The best constant in an uncertainty relation for ⟨r³⟩

(a) For a particle in three dimensions and ħ = 1, let K be the infimum of ⟨p²⟩⟨r³⟩^(2/3). Enclose K, and compare it with Heisenberg's 9/4 for ⟨p²⟩⟨r²⟩.
(b) For a particle in three dimensions and ħ = 1, let K be the infimum of ⟨p²⟩⟨r³⟩^(2/3) over states with angular momentum ℓ = 2. Enclose K, and compare it with Heisenberg's 49/4 for ⟨p²⟩⟨r²⟩.

Bounds are rounded outwards (lower ones down, upper ones up). Gaps and percentages come from the rounded numbers as printed, and a percentage after “at least” is rounded down.

(a) Dilating a state turns ⟨p²⟩ + ⟨r³⟩ into ⟨p²⟩/s² + s³⟨r³⟩. Minimizing over dilations shows that for H = p² + V, with V = r³, the lowest energy E₀ satisfies K = (3·2^(2/3)·5^(1/3)/25)E₀^(5/3). The ground state has no node, so work among radial states. Here ∇²ψ = ψ″ + 2ψ′/r, with weight r².

For real W(r), integrating ‖ψ′ + Wψ‖² by parts gives H = A†A + U, with A = d/dr + W and U = V + div W − W², where div W = W′ + 2W/r (it is enough to treat ψ that vanish near r = 0). As A†A ≥ 0, E₀ ≥ inf U, and a number lies under U if the difference can be written with no negative term.

With W = ar, U = r³ − a²r² + 3a, and inf U is largest near a = 1.28. For W = 4r/3,
  div W = 4 and W² = 16r²/9
  U = r³ − 16r²/9 + 4
  U − 19/6 = r³ − 16r²/9 + 5/6 = (r − 6/5)²(r + 4/45) + (8/15)(r − 23/20)² ≥ 0
so E₀ ≥ 19/6 > 3.166. Hence K ≥ (3·2^(2/3)·5^(1/3)/25)(19/6)^(5/3) > 2.224.

With W = kr + b + a/r, U = r³ − k²r² − 2bkr − 2ak − b² + 3k + (2b − 2ab)/r + (a − a²)/r², and inf U is largest near a = 0.0990, b = −0.327 and k = 1.53. For W = 3r/2 − 3/10 + 7/(80r),
  div W = 9/2 − 3/(5r) + 7/(80r²) and W² = 9r²/4 − 9r/10 + 141/400 − 21/(400r) + 49/(6400r²)
  U = r³ − 9r²/4 + 9r/10 + 1659/400 − 219/(400r) + 511/(6400r²)
  r²(U − 413/125) = r⁵ − 9r⁴/4 + 9r³/10 + 1687r²/2000 − 219r/400 + 511/6400 = (r − 3/10)²[(r − 23/20)²(r + 509/800) + (11/800)(r − 313/220)²] + (81/5500)(r − 119/360)² ≥ 0
so E₀ ≥ 413/125 = 3.304. Hence K ≥ (3·2^(2/3)·5^(1/3)/25)(413/125)^(5/3) > 2.387.

Upper bound. The mean energy of any trial state is at least E₀. The state ψ = e^(−a²r²/2) has ⟨rⁿ⁺²⟩/⟨rⁿ⟩ = (n + 3)/(2a²) and ⟨r⟩ = 2/(√π·a), and kinetic energy 3a²/2. So ⟨H⟩ = 3a²/2 + 4/(√π·a³), which has a minimum near a = 1.18, and a = 6/5 gives E₀ ≤ 54/25 + 125/(54√π) < 3.466. The same formula turns that into K ≤ (3·2^(2/3)·5^(1/3)/25)(3.466)^(5/3) < 2.586.

So 2.387 ≤ K ≤ 2.586, a gap of 7.8% of K itself. Numerically (uncertified) K ≈ 2.5665. On the same scale the lower bounds 2.224 and 2.387 miss it by 13% and 7.0%, and the upper by 0.76%. Heisenberg's constant 9/4 is valid but at least 5% too small.

(b) Minimizing over dilations shows that for H = p² + V, with V = r³, the lowest energy E₀ with angular momentum ℓ = 2 satisfies K = (3·2^(2/3)·5^(1/3)/25)E₀^(5/3). Writing ψ = r²Yf(r), with Y a spherical harmonic, makes f a radial function in 7 dimensions, with ∇²f = f″ + 6f′/r and weight r⁶.

For real W(r), integrating ‖f′ + Wf‖² by parts gives H = A†A + U, with A = d/dr + W and U = V + div W − W², where div W = W′ + 6W/r (it is enough to treat f that vanish near r = 0).

With W = ar, U = r³ − a²r² + 7a, and inf U is largest near a = 1.51. For W = 3r/2,
  div W = 21/2 and W² = 9r²/4
  U = r³ − 9r²/4 + 21/2
  U − 141/16 = r³ − 9r²/4 + 27/16 = (r − 3/2)²(r + 3/4) ≥ 0
so E₀ ≥ 141/16 > 8.812. Hence K ≥ (3·2^(2/3)·5^(1/3)/25)(141/16)^(5/3) > 12.246.

With W = kr + b + a/r, U = r³ − k²r² − 2bkr − 2ak − b² + 7k + (6b − 2ab)/r + (5a − a²)/r², and inf U is largest near a = 0.596, b = −1.23 and k = 2.09. For W = 41r/20 − 23/20 + 11/(20r),
  div W = 287/20 − 69/(10r) + 11/(4r²) and W² = 1681r²/400 − 943r/200 + 1431/400 − 253/(200r) + 121/(400r²)
  U = r³ − 1681r²/400 + 943r/200 + 4309/400 − 1127/(200r) + 979/(400r²)
  r²(U − 109/12) = r⁵ − 1681r⁴/400 + 943r³/200 + 2027r²/1200 − 1127r/200 + 979/400 = (r − 5/3)²[(r − 11/12)²(r + 10921/16100) + (2209/7728)(r − 1373/1410)²] + (1/16)(r − 4/3)² + 7r/4050 + 11/48600 ≥ 0
so E₀ ≥ 109/12 > 9.083. Hence K ≥ (3·2^(2/3)·5^(1/3)/25)(109/12)^(5/3) > 12.880.

Upper bound. The state f = e^(−a²r²/2) has ⟨rⁿ⁺²⟩/⟨rⁿ⟩ = (n + 7)/(2a²) and ⟨r⟩ = 16/(5√π·a), and kinetic energy 7a²/2. So ⟨H⟩ = 7a²/2 + 64/(5√π·a³), which has a minimum near a = 1.25, and a = 5/4 gives E₀ ≤ 175/32 + 4096/(625√π) < 9.167. The same formula turns that into K ≤ (3·2^(2/3)·5^(1/3)/25)(9.167)^(5/3) < 13.079.

So 12.880 ≤ K ≤ 13.079, a gap of 1.5% of K itself. Numerically (uncertified) K ≈ 13.0361. On the same scale the lower bounds 12.246 and 12.880 miss it by 6.1% and 1.2%, and the upper by 0.33%. Heisenberg's constant 49/4 is valid but at least 4% too small.